A lower bound worked in full for NO₂S, (5e, 4o)

The model geometry is planar C2v, with these bond lengths in Å: N–S 1.76; each N–O 1.20. Angle: O1–N–O2 128°. H is the Coulomb Hamiltonian of 5 electrons in the 4 natural orbitals of a ²B₂ CASSCF/cc-pVDZ solution, with 17 inner orbitals (10 a₁, 2 b₁, 5 b₂) kept full.

Orbitals (C2v labels; main atomic weights):
1 (b₁): π(N–O); N 2p 56%, O 2p 44%
2 (a₂): nonbonding π; O 2p 99%
3 (b₂): S 3p
4 (b₁): π*(N–O); O 2p 53%, N 2p 42%

With E_pq = Σ_σ a†_pσ a_qσ, and leaving out the constant energy of the nuclei and inner orbitals, H = Σ h_pq E_pq + ½ Σ (pq|rs)(E_pq E_rs − δ_qr E_ps). The integrals below, rounded to whole millihartrees (mEh), define this finite model, whose lower bounds say nothing about the continuum. Those not related to them by permutation symmetry are zero.
h₁₁ = −2259, h₂₂ = −1952, h₃₃ = −1404, h₄₄ = −1765, h₁₄ = 52
(11|11) = 520, (22|22) = 511, (33|33) = 482, (44|44) = 522, (11|22) = 444, (11|33) = 241, (11|44) = 500, (22|33) = 211, (22|44) = 485, (33|44) = 238
(12|12) = 132, (13|13) = 1, (14|14) = 122, (23|23) = 1, (24|24) = 176, (34|34) = 1
(11|14) = −57, (12|24) = 145, (14|22) = 74, (14|33) = −29, (14|44) = −3

Enclose its lowest doublet energy E by a trial state and a certificate short enough to check.

Energy bounds are rounded outwards (lower ones down, upper ones up), and floors on eigenvalues and the certificate's constant are rounded down. Gaps come from the printed energies.

The determinant Φ with occupations |2210⟩ has E₀ = 2h₁₁ + 2h₂₂ + h₃₃ + (11|11) + (22|22) + 4(11|22) + 2(11|33) + 2(22|33) − 2(12|12) − (13|13) − (23|23) = −6381. These orthogonal functions have its spin:
E₄₂²Φ/2, with coupling to Φ (24|24) = 176, lies −2h₂₂ + 2h₄₄ − (22|22) + (44|44) − 4(11|22) + 4(11|44) − 2(22|33) + 2(33|44) + 2(12|12) − 2(14|14) + (23|23) − (34|34) = 683 above it
E₄₁²Φ/2, with coupling to Φ (14|14) = 122, lies −2h₁₁ + 2h₄₄ − (11|11) + (44|44) − 4(11|22) − 2(11|33) + 4(22|44) + 2(33|44) + 2(12|12) + (13|13) − 2(24|24) − (34|34) = 1060 above it
On Φ and these, H − E₀ has the lower triangle [0; 176, 683; 122, 132, 1060]. The coefficients 1, −0.23, −0.08 give E ≤ −6381 − 52.7077/1.0593 ≤ −6430.75. Full CI, which is numerically exact, gives E ≤ −6430.779, so the correlation energy E₀ − E is 49.779 mEh.

On 5 electrons, H is a sum over pairs of K = (h + h′)/4 + v, where h and h′ act on the pair's two electrons and v is their repulsion. A doublet has on average 4 singlet and 6 triplet pairs. Each costs at least K's lowest eigenvalue for its spin (the D condition). The normalized pair 11 has 2×(−2259)/4 + 520 = −609.5, and 12 has (−2259 − 1952)/4 + 444 ± 132. Here are K's blocks, as rounded lower triangles, each with a floor on its eigenvalues that was proved by exact elimination.
Singlet 11, 14, 22, 33, 44: [−609.5; −62.2, −384.0; 132.0, 205.1, −465.0; 1.0, 0, 1.0, −220.0; 122.0, 14.1, 176.0, 1.0, −360.5] ≥ −765.5
Singlet 12, 24: [−476.8; 232.0, −268.3] ≥ −626.9
Singlet 13, 34: [−673.8; −16.0, −553.3] ≥ −675.9
Singlet 23: −627.0
Triplet 12, 24: [−740.8; 58.0, −620.3] ≥ −764.2
Triplet 13, 34: [−675.8; 16.0, −555.3] ≥ −677.9
Triplet 14: −628.0
Triplet 23: −629.0
So E ≥ −4×765.5 − 6×764.2 = −7647.2, a gap of 2444% of the correlation energy.

Holes give the Q condition. The full shell has the Fock elements F₁₁ = −2259 + 520 + 2×444 − 132 + 2×241 − 1 + 2×500 − 122 = 376, F₂₂ = −1952 + 511 + 2×444 − 132 + 2×211 − 1 + 2×485 − 176 = 530, F₃₃ = −1404 + 482 + 2×241 − 1 + 2×211 − 1 + 2×238 − 1 = 455, F₄₄ = −1765 + 522 + 2×500 − 122 + 2×485 − 176 + 2×238 − 1 = 904 and F₁₄ = −63, and the energy tr(h + F) = −5115. Its 3 holes have −F for h and the same repulsion, and form 1.5 singlet and 1.5 triplet pairs.
Singlet 11, 14, 22, 33, 44: [144.0; −36.1, −18.0; 132.0, 205.1, −19.0; 1.0, 0, 1.0, 27.0; 122.0, 40.3, 176.0, 1.0, −382.0] ≥ −462.9
Singlet 12, 24: [123.0; 250.5, −56.0] ≥ −232.6
Singlet 13, 34: [−173.5; 2.5, −440.5] ≥ −440.6
Singlet 23: −280.5
Triplet 12, 24: [−141.0; 39.5, −408.0] ≥ −413.8
Triplet 13, 34: [−175.5; −2.5, −442.5] ≥ −442.6
Triplet 14: −262.0
Triplet 23: −282.5
So E ≥ −5115 − 1.5×462.9 − 1.5×442.6 ≥ −6473.3, a gap of 85%.

Subtracting squares first does better. Let γ_pq = ⟨E_pq⟩ and Γ_pq,rs = Σ_στ ⟨a†_pσ a†_qτ a_sτ a_rσ⟩ = Γ_qp,sr = Γ_rs,pq in a real state, so that ⟨H⟩ = Σ h_pq γ_pq + ½ Σ (pr|qs) Γ_pq,rs. ‖B‖² is ⟨B†B⟩ summed over any spin components, P†_pq = a†_p↑a†_q↓ + a†_q↑a†_p↓ (one term if p = q), and σ_pq = a†_p σ a_q with Pauli's matrices.
s₁ = ‖P†₁₂ + 0.91P†₂₄‖² = 3.6562 − γ₁₁ − 1.8281γ₂₂ − 0.8281γ₄₄ − 1.82γ₁₄ + Γ₁₂,₁₂ + Γ₁₂,₂₁ + 0.8281Γ₂₄,₂₄ + 0.8281Γ₂₄,₄₂ + 1.82Γ₁₂,₂₄ + 1.82Γ₁₂,₄₂
s₂ = ‖P†₂₂ + 0.75P†₁₁ + 0.29P†₄₄‖² = 1.6466 − 0.5625γ₁₁ − γ₂₂ − 0.0841γ₄₄ + 0.28125Γ₁₁,₁₁ + 0.5Γ₂₂,₂₂ + 0.04205Γ₄₄,₄₄ + 0.75Γ₁₁,₂₂ + 0.2175Γ₁₁,₄₄ + 0.29Γ₂₂,₄₄
s₃ = ‖P†₃₃‖² = 1 − γ₃₃ + 0.5Γ₃₃,₃₃
s₄ = ‖P†₁₄ − 0.3P†₁₁ + 0.19P†₂₂‖² = 2.1261 − 1.09γ₁₁ − 0.0361γ₂₂ − γ₄₄ + 0.6γ₁₄ + 0.045Γ₁₁,₁₁ + Γ₁₄,₁₄ + Γ₁₄,₄₁ + 0.01805Γ₂₂,₂₂ − 0.6Γ₁₁,₁₄ − 0.057Γ₁₁,₂₂ + 0.38Γ₁₄,₂₂
s₅ = ‖σ₁₄ − 0.72σ₂₂ − 0.09σ₄₁‖² = 0.0243γ₁₁ + 1.5552γ₂₂ + 3γ₄₄ − 2.0162Γ₁₄,₁₄ − 1.0081Γ₁₄,₄₁ − 1.5552Γ₂₂,₂₂ + 0.54Γ₁₁,₄₄ + 2.6208Γ₁₂,₂₄ + 1.3104Γ₁₂,₄₂
s₆ = ‖E₁₂ + 0.82E₂₄ − 0.29E₂₁ + 0.21E₄₂‖² = 0.0841γ₁₁ + 1.0441γ₂₂ + 0.6724γ₄₄ − 0.4756γ₁₄ + 1.0841Γ₁₂,₂₁ + 0.7165Γ₂₄,₄₂ − 0.58Γ₁₁,₂₂ − 0.0556Γ₁₂,₂₄ + 1.5182Γ₁₄,₂₂ + 0.3444Γ₂₂,₄₄
s₇ = ‖σ₁₁ + 0.59σ₂₂‖² = 3γ₁₁ + 1.0443γ₂₂ − 3Γ₁₁,₁₁ − 1.18Γ₁₂,₁₂ − 2.36Γ₁₂,₂₁ − 1.0443Γ₂₂,₂₂
s₈ = ‖P†₁₁ − 0.4P†₂₂ + 0.38P†₁₄‖² = 1.4488 − 1.1444γ₁₁ − 0.16γ₂₂ − 0.1444γ₄₄ − 0.76γ₁₄ + 0.5Γ₁₁,₁₁ + 0.1444Γ₁₄,₁₄ + 0.1444Γ₁₄,₄₁ + 0.08Γ₂₂,₂₂ + 0.76Γ₁₁,₁₄ − 0.4Γ₁₁,₂₂ − 0.304Γ₁₄,₂₂
s₉ = ‖P†₁₁ − 0.73P†₂₂ − 0.07P†₄₄‖² = 1.5378 − γ₁₁ − 0.5329γ₂₂ − 0.0049γ₄₄ + 0.5Γ₁₁,₁₁ + 0.26645Γ₂₂,₂₂ + 0.00245Γ₄₄,₄₄ − 0.73Γ₁₁,₂₂ − 0.07Γ₁₁,₄₄ + 0.0511Γ₂₂,₄₄
s₁₀ = ‖P†₂₄ − 0.91P†₁₂‖² = 3.6562 − 0.8281γ₁₁ − 1.8281γ₂₂ − γ₄₄ + 1.82γ₁₄ + 0.8281Γ₁₂,₁₂ + 0.8281Γ₁₂,₂₁ + Γ₂₄,₂₄ + Γ₂₄,₄₂ − 1.82Γ₁₂,₂₄ − 1.82Γ₁₂,₄₂

In ⟨H⟩ − 69.2s₁ − 380s₂ − 425.3s₃ − 167s₄ − 69s₅ − 151s₆ − 44.4s₇ − 53s₈ − 49s₉ − 3.6s₁₀, these coefficients change:
constant: −3.6562×69.2 − 1.6466×380 − 425.3 − 2.1261×167 − 1.4488×53 − 1.5378×49 − 3.6562×3.6 ≥ −1824.38
γ₁₁: −2259 + 69.2 + 0.5625×380 + 1.09×167 − 0.0243×69 − 0.0841×151 − 3×44.4 + 1.1444×53 + 49 + 0.8281×3.6 ≈ −1828.96
γ₂₂: −1952 + 1.8281×69.2 + 380 + 0.0361×167 − 1.5552×69 − 1.0441×151 − 1.0443×44.4 + 0.16×53 + 0.5329×49 + 1.8281×3.6 ≈ −1709.63
γ₃₃: −1404 + 425.3 = −978.7
γ₄₄: −1765 + 0.8281×69.2 + 0.0841×380 + 167 − 3×69 − 0.6724×151 + 0.1444×53 + 0.0049×49 + 3.6 ≈ −1805.78
γ₁₄: 104 + 1.82×69.2 − 0.6×167 + 0.4756×151 + 0.76×53 − 1.82×3.6 ≈ 235.29
Γ₁₁,₁₁: 260 − 0.28125×380 − 0.045×167 + 3×44.4 − 0.5×53 − 0.5×49 = 227.81
Γ₁₂,₁₂: 444 − 69.2 + 1.18×44.4 − 0.8281×3.6 ≈ 424.21
Γ₁₂,₂₁: 132 − 69.2 − 1.0841×151 + 2.36×44.4 − 0.8281×3.6 ≈ 0.9
Γ₁₄,₁₄: 500 − 167 + 2.0162×69 − 0.1444×53 ≈ 464.46
Γ₁₄,₄₁: 122 − 167 + 1.0081×69 − 0.1444×53 ≈ 16.91
Γ₂₂,₂₂: 255.5 − 0.5×380 − 0.01805×167 + 1.5552×69 + 1.0443×44.4 − 0.08×53 − 0.26645×49 ≈ 198.87
Γ₂₄,₂₄: 485 − 0.8281×69.2 − 3.6 ≈ 424.1
Γ₂₄,₄₂: 176 − 0.8281×69.2 − 0.7165×151 − 3.6 ≈ 6.9
Γ₃₃,₃₃: 241 − 0.5×425.3 = 28.35
Γ₄₄,₄₄: 261 − 0.04205×380 − 0.00245×49 ≈ 244.9
Γ₁₁,₁₄: −114 + 0.6×167 − 0.76×53 = −54.08
Γ₁₁,₂₂: 132 − 0.75×380 + 0.057×167 + 0.58×151 + 0.4×53 + 0.73×49 ≈ 1.07
Γ₁₁,₄₄: 122 − 0.2175×380 − 0.54×69 + 0.07×49 = 5.52
Γ₁₂,₂₄: 290 − 1.82×69.2 − 2.6208×69 + 0.0556×151 + 1.82×3.6 ≈ −1.83
Γ₁₂,₄₂: 148 − 1.82×69.2 − 1.3104×69 + 1.82×3.6 ≈ −61.81
Γ₁₄,₂₂: 290 − 0.38×167 − 1.5182×151 + 0.304×53 ≈ 13.4
Γ₂₂,₄₄: 176 − 0.29×380 − 0.3444×151 − 0.0511×49 ≈ 11.29
Sharing each, unrounded, among its equal moments gives new integrals, and a new K.
Singlet 11, 14, 22, 33, 44: [−458.86; 3.35, −427.31; 1.07, 9.48, −457.08; 1.00, 0, 1.00, −432.65; 5.52, 37.35, 11.29, 1.00, −413.09] ≥ −460.01
Singlet 12, 24: [−459.53; −2.41, −447.85] ≥ −460.02
Singlet 13, 34: [−459.92; 0.41, −457.12] ≥ −459.98
Singlet 23: at least −460.09
Triplet 12, 24: [−461.34; 0.58, −461.66] ≥ −462.11
Triplet 13, 34: [−461.92; −0.41, −459.12] ≥ −461.98
Triplet 14: at least −461.13
Triplet 23: at least −462.09
So E ≥ −1824.38 − 4×460.09 − 6×462.11 = −6437.40, a gap of 13%, and with the short trial state −6437.40 ≤ E ≤ −6430.75.

What each square buys, with the weights optimized afresh each time:
square | E ≥ with those up to it | E ≥ with all but it
s₁ | −7017 | −6599.5
s₂ | −6931 | −6852
s₃ | −6867 | −6731
s₄ | −6817 | −6689
s₅ | −6766 | −6768
s₆ | −6626.9 | −6699
s₇ | −6547.3 | −6626.9
s₈ | −6470.5 | −6484.0
s₉ | −6437.4 | −6470.5
s₁₀ | −6436.6 | −6437.4

A semidefinite program over all squares of aa, a†a† and a†a (DQG) certifies −6430.780 (exact but for rounding).